Sums of squares for a spin-½ chain with XXZ, ZXX, XZ, ZX and X terms

Each site n ∈ ℤ has a spin ½, with Pauli matrices Xₙ, Yₙ, Zₙ, and

H = Σₙ [−XₙXₙ₊₁Zₙ₊₂ − ZₙXₙ₊₁Xₙ₊₂ − 0.25 (XₙZₙ₊₁ + ZₙXₙ₊₁) − 2 Xₙ].

Bound the ground-state energy per site, e, by writing H as a constant plus squares.

Bounds are rounded outwards (lower ones down, upper ones up), but values after ≈ are rounded to the nearest. Gaps come from the printed numbers.

Term by term, e ≥ −4.5. Anticommuting terms do better, with a term shared among its translates where that helps: (−X₁X₂Z₃ − 2X₃)² = 5, (−0.125X₁Z₂ − 0.125X₂Z₃)² = 0.03125 and (−0.5Z₁X₂X₃ − 0.5Z₂X₃X₄ − 0.25Z₃X₄)² = 0.5625, so e ≥ −√5 − √0.03125 − 0.75 ≥ −3.163.

A square A†A has a nonnegative mean, and a Pauli string's lies in [−1, 1]. Write ≃ for equality once summed over translates.
A = 6 − 4X₂ + Z₂ − Z₁X₂ − 4Z₂X₃X₄ has A†A = 70 + 8Z₁ − 48X₂ + 12Z₂ − 12Z₁X₂ − 8X₃X₄ − 48Z₂X₃X₄ ≃ 70 − 48X₁ + 20Z₁ − 8X₁X₂ − 12Z₁X₂ − 48Z₁X₂X₃.
B = 12 − 6X₃ − 4Z₃ − 3X₃Z₄ − 3X₁X₂Z₃ − 3X₃X₄Z₅ has B†B = 223 − 144X₃ − 96Z₃ + 36Z₄ + 24X₁X₂ − 72X₃Z₄ + 36X₄Z₅ − 72X₁X₂Z₃ − 72X₃X₄Z₅ ≃ 223 − 144X₁ − 60Z₁ + 24X₁X₂ − 36X₁Z₂ − 144X₁X₂Z₃.
The summand of H is then ≃ (1/48) A†A + (1/144) B†B − 433/144, so e ≥ −433/144 ≈ −3.0069.

A better choice:
C = 8 − 5X₃ − Z₃ − 2X₃Z₄ − 3X₁X₂Z₃ − 2X₃X₄Z₅ has C†C = 107 − 80X₃ − 16Z₃ + 20Z₄ + 6X₁X₂ − 32X₃Z₄ + 20X₄Z₅ − 48X₁X₂Z₃ − 32X₃X₄Z₅ ≃ 107 − 80X₁ + 4Z₁ + 6X₁X₂ − 12X₁Z₂ − 80X₁X₂Z₃.
D = 1 + 9X₁ + 4iY₁ − 6X₂ − 5Z₂ − 2X₂Z₃ has D†D = 163 + 18X₁ − 72Z₁ − 12X₂ − 10Z₂ + 24Z₃ − 108X₁X₂ − 90X₁Z₂ − 4X₂Z₃ − 36X₁X₂Z₃ ≃ 163 + 6X₁ − 58Z₁ − 108X₁X₂ − 94X₁Z₂ − 36X₁X₂Z₃.
E = 7 − 4X₃ − Z₃ − Z₂X₃ − 2Z₁X₂X₃ − 3Z₃X₄X₅ has E†E = 80 + 8Z₂ − 56X₃ − 14Z₃ + 16Z₁X₂ − 14Z₂X₃ + 6X₄X₅ − 28Z₁X₂X₃ − 42Z₃X₄X₅ ≃ 80 − 56X₁ − 6Z₁ + 6X₁X₂ + 2Z₁X₂ − 70Z₁X₂X₃.
F = 8 + 2iY₁ − 5X₂ − Z₂ − 3Z₁X₂ − 3Z₂X₃X₄ has F†F = 112 + 30Z₁ − 80X₂ − 16Z₂ − 12X₁X₂ − 48Z₁X₂ + 6X₃X₄ − 48Z₂X₃X₄ ≃ 112 − 80X₁ + 14Z₁ − 6X₁X₂ − 48Z₁X₂ − 48Z₁X₂X₃.
The summand of H is then ≃ 0.0121 C†C + 0.00094 D†D + 0.0104 E†E + 0.0056 F†F − 2.90712 − 0.00724 X₁ − 0.00988 Z₁ + 0.00012 X₁X₂ − 0.01644 X₁Z₂ − 0.002 Z₁X₂ + 0.00184 X₁X₂Z₃ − 0.0032 Z₁X₂X₃, so e ≥ −2.94784, after subtracting the sizes of the leftover strings.

Matrix-product states of bond dimension χ give e ≤ −2.790 (χ = 2), −2.80921 (χ = 4) and −2.80930 (χ = 8 to 32). From its unrounded means, the best has ⟨C†C⟩ = 4.3, ⟨D†D⟩ = 7.7, ⟨E†E⟩ = 3.98 and ⟨F†F⟩ = 3.0. With their weights these contribute 0.052 + 0.007 + 0.041 + 0.017 = 0.117 to its excess of about 0.139 over −2.94784, and the leftover strings the rest. The best product state found has −2.70541, which puts the correlation energy at about 0.10389. Gaps to −2.80930 below are fractions of that.

A semidefinite program finds the best squares built from all strings, of limited length, in a window of sites, with leftover terms of H bounded by their size:

most factors | most sites spanned | window | strings | e ≥ | gap | time
1 | 1 | 4 | 13 | −4.060 | 12× | 0.02 s
1 | 1 | 12 | 37 | −4.060 | 12× | 0.04 s
2 | 2 | 4 | 40 | −2.882 | 70% | 0.05 s
2 | 2 | 10 | 112 | −2.829 | 19% | 0.5 s
2 | 3 | 6 | 100 | −2.8127 | 3.3% | 0.3 s
3 | 3 | 4 | 112 | −2.881 | 69% | 0.2 s
3 | 3 | 6 | 208 | −2.8119 | 2.5% | 4 s
2 | 3 | 10 | 184 | −2.81015 | 0.82% | 3 s

So −2.81015 ≤ e ≤ −2.80930. The lower bound comes from the row (2, 3, 10), by a separate certificate that is not printed. The row (2, 3, 6) falls from −2.8127 to −2.8134 when the squares may not use Xₙ anywhere, −2.8132 without YₙXₙ₊₂, −2.8132 without XₙYₙ₊₁, −2.8132 without YₙXₙ₊₁, −2.8132 without XₙZₙ₊₁, −2.8132 without ZₙXₙ₊₁, −2.8130 without Zₙ and −2.8130 without Yₙ. Other strings, which it uses no more than these, were not tested.

uncertified mean | best row's optimum | trial state
XₙXₙ₊₁Zₙ₊₂ | 0.441 | 0.439
ZₙXₙ₊₁Xₙ₊₂ | 0.441 | 0.439
XₙZₙ₊₁ | 0.452 | 0.452
ZₙXₙ₊₁ | 0.452 | 0.452
Xₙ | 0.851 | 0.852
Zₙ | 0.446 | 0.446
XₙXₙ₊₁ | 0.703 | 0.706